Closed-walk bounds for the Γ-matrix Kitaev model on a five-coordinated trigonal net, K = (3, 1, 3)

Spins 3/2, each with five anticommuting Hermitian matrices Γ that square to 1, sit on an infinite five-coordinated trigonal net. Its 3D cell has six sites (A1 to A6), and A4(1,1,0) is A4 shifted by (1,1,0) cells. Each cell's 15 bonds form three symmetry classes:
class 1, K₁ = 3: A1–A4, A1–A4(1,1,0), A2–A3, A2–A3(1,0,0), A5–A6, A5–A6(0,1,0) (making chains)
class 2, K₂ = 1: A1–A3(1,0,0), A1–A5(1,0,1), A2–A4, A2–A6, A3–A5, A4–A6(0,0,1) (making chains)
class 3, K₃ = 3: A1–A2, A3–A6, A4–A5(0,−1,1) (making dimers)
A site uses a different Γ for each of its bonds in H = Σ K ΓᵢΓⱼ. Bound the ground-state energy per site, e, without assuming a flux sector.

Bounds are rounded outwards (lower ones down, upper ones up). Gaps come from the printed bounds.

Kitaev's mapping turns H into free Majorana fermions with conserved bond signs uᵢⱼ = −uⱼᵢ = ±1. For the best signs, e = −⟨|ε|⟩/2, averaged over the eigenvalues ε of Mᵢⱼ = iKuᵢⱼ. Row sums show |ε| ≤ 11. The moments μₙ = ⟨εⁿ⟩ count closed walks, and odd loops cancel against their reverses. Let w₁, w₂ be the mean product of iu around these loops, from −1 (π flux) to 1:
w₁: A2–A3–A5–A6, three squares a cell
w₂: A1–A4–A6(0,0,1)–A2(0,0,1)–A3(1,0,1)–A5(1,0,1), three hexagons a cell
With ΣK² = 29 at A1,
  μ₂ = 29
  μ₄ = 1437 + 36w₁
  μ₆ = 83207 + 4698w₁ + 54w₂
  μ₈ = 5202241 + 470592w₁ + 10944w₂ + 45576v
where −1 ≤ v ≤ 1 averages the 69 further loops a cell that 8 steps can trace.

Cauchy–Schwarz gives e ≥ −√μ₂/2 ≥ −2.6926. An even polynomial that touches t = |ε| from above at 3 and 8 uses more:
  83520 + 13465t² − 170t⁴ + t⁶ − 63888t = (t − 3)²(t − 8)²(145 + 22t + t²) ≥ 0.
Averaging gives 63888⟨|ε|⟩ ≤ 312922 − 1422w₁ + 54w₂, which is at most 314398, at w₁ = −1 and w₂ = 1. So e ≥ −157199/63888 > −2.4606.

For a trial sector, take u = 1 along each bond as listed, but −1 on A1–A5(1,0,1), A2–A4, A4–A5(0,−1,1), A2(0,1,0)–A3(1,1,0), A5(0,1,0)–A6(0,2,0) and A3(0,1,0)–A6(0,1,0), repeated by (1,2,0), (1,0,0) and (0,0,1). Then w₁ = −1 and w₂ = 1/3, and this sector has μ₄ = 1401 and μ₆ = 78527. Hölder's inequality gives e ≤ −√(μ₂³/μ₄)/2 ≤ −2.0861, and polynomials under |ε| of degree 8 and 32 give −2.2687 and −2.3826. An uncertified band sum is −2.3900.

Any even polynomial above |ε| on [0, 11] bounds e from below once every loop is given its worst flux. A linear program picks one of each degree, and Sturm's theorem checks it. The last two columns describe the uncertified optimum, and like the gap they use the loop relations.
degree | loop types | e ≥ | with loop relations | relative gap to −2.3826 | touches at t | w₁, w₂
2 | 0 | −2.6926 | −2.6926 | 13% | 5.4 | –
4 | 1 | −2.5862 | −2.5862 | 8.5% | 4.8, 11.0 | −1
6 | 2 | −2.4566 | −2.4566 | 3.1% | 3.1, 7.6 | −1, 1
8 | 15 | −2.4455 | −2.4451 | 2.6% | 2.9, 7.4, 11.0 | −1, 1
10 | 117 | −2.4307 | −2.4221 | 1.7% | 2.4, 6.1, 8.2 | −1, −0.33
The 1144 loop relations at degree 10 are among the linear inequalities that follow when two loops' signs fix that of a third.

The best lower bound is the table's entry for degree 10 with loop relations, from a separate polynomial that isn't printed. So −2.4221 ≤ e ≤ −2.3826. The 0.0395 between the bounds is too wide for this energy argument to fix the sign of w₁ or w₂.